Local energies of the transverse-field Ising chain

Each site n ∈ ℤ has a spin ½, with Pauli matrices Xₙ, Yₙ, Zₙ, and

H = Σₙ [−ZₙZₙ₊₁ − Xₙ].

Bound the ground-state energy per site, e, by Barta's inequality with Jastrow functions.

Bounds are rounded outwards (lower ones down, upper ones and ⟨H⟩ up), but a fraction's decimal after ≈ is rounded to the nearest. Gaps come from the printed bounds.

No off-diagonal element in the z basis is positive. The ground state is then nonnegative, so for any ψ > 0, e is an average of the local energy Hψ/ψ per site over configurations, and at least its minimum.

For ψ = 1 the local energy is −2 on the repeated pattern ↑, 0 on ↑↓, −2/3 on ↑↑↓ and −1 on ↑↑↑↓, and a search of all patterns finds nothing lower than −2.

For ψ = Πₙ u^((1/2) ZₙZₙ₊₁), lowering Zₙ multiplies ψ by u^(−Zₙ₋₁ − Zₙ₊₁) (with the values before the move).

pattern | local energy | at u = 3/2
↑ | −1 − u⁻² | −1.4444
↑↓ | 1 − u² | −1.2500
↑↑↓ | −1/3 − (1/3)u² | −1.0833
↑↑↑↓ | −0.5 − 0.25(u⁻² + u²) | −1.1736

Each piece of the local energy depends on at most three consecutive spins, so a configuration is a path through overlapping words, and the lowest is a cycle. The table shows a few, including the lowest from a search of them all, the pattern ↑, so e ≥ −13/9 ≈ −1.4444. In units of 1/36, the pieces that depend on a word's last spin and on none later add up to −52 on ↑↑↑, 0 on ↑↑↓, −45 on ↑↓↑, −72 on ↑↓↓, −72 on ↓↑↑, −45 on ↓↑↓, 0 on ↓↓↑, −52 on ↓↓↓. With V equal to 0 on ↑↑, −20 on ↑↓, −20 on ↓↑, 0 on ↓↓, adding V(word without its first spin) − V(word without its last) brings each to −52 or more.

For ψ = Πₙ u^((1/2) ZₙZₙ₊₁) v^((1/2) ZₙZₙ₊₂), lowering Zₙ multiplies ψ by u^(−Zₙ₋₁ − Zₙ₊₁) v^(−Zₙ₋₂ − Zₙ₊₂).

pattern | local energy | at u = 3/2, v = 8/7
↑ | −1 − u⁻²v⁻² | −1.3403
↑↓ | 1 − u²v⁻² | −0.7227
↑↑↓ | −1/3 − (1/3)u²v² | −1.3129
↑↑↑↓ | −0.25(u⁻²v² + u²v²) − 0.5v⁻² | −1.2626
↑↑↓↓ | −v² | −1.3061

With words of five spins, the search finds no cycle below the pattern ↑, so e ≥ −193/144 ≈ −1.3403.

A matrix-product state of bond dimension 32 gives e ≤ −1.273. Each row below optimizes one factor for every product of z components of its type and of even degree. The factors printed above were simplified, so a row of the same type can do better. A gap is the distance to −1.273 as a fraction of |e| ≈ 1.273.

products | factors | e ≥ | gap | some lowest patterns | ⟨H⟩ in ψ | time
pairs, distance ≤ 1 | 1 | −1.415 | 11% | ↑, ↑↓ | −1.242 | 0.01 s
pairs, distance ≤ 2 | 2 | −1.334 | 4.8% | ↑, ↑↑↓, ↑↓↓ | −1.260 | 0.01 s
pairs, distance ≤ 3 | 3 | −1.314 | 3.2% | ↑, ↑↑↑↓, ↑↑↓↓ | −1.2638 | 0.03 s
pairs, distance ≤ 4 | 4 | −1.307 | 2.7% | ↑, ↑↑↑↑↓, ↑↑↑↓↓ | −1.2646 | 0.03 s
pairs, distance ≤ 5 | 5 | −1.304 | 2.4% | ↑, ↑↑↑↑↓↓, ↑↑↑↓↓↓ | −1.2648 | 0.05 s
pairs, distance ≤ 6 | 6 | −1.303 | 2.4% | ↑, ↑↑↑↑↑↑↓, ↑↑↑↑↑↓↓ | not computed | 0.1 s
degree ≤ 4, distance ≤ 5 | 15 | −1.289 | 1.3% | ↑, ↑↑↓, ↑↑↑↑↑↓ | −1.2705 | 0.1 s
degree ≤ 4, distance ≤ 6 | 26 | −1.285 | 0.94% | ↑, ↓, ↑↑↓↓ | not computed | 0.8 s

So local energies and that state give −1.285 ≤ e ≤ −1.273. The lower bound comes from the optimized factors of the row “degree ≤ 4, distance ≤ 6”, by a separate certificate that is not printed. For comparison, locally translation-invariant density matrices on six spins give e ≥ −1.288 (0.1 s), a gap of 0.015, which is 1.3 times wider than the 0.012 of local energies.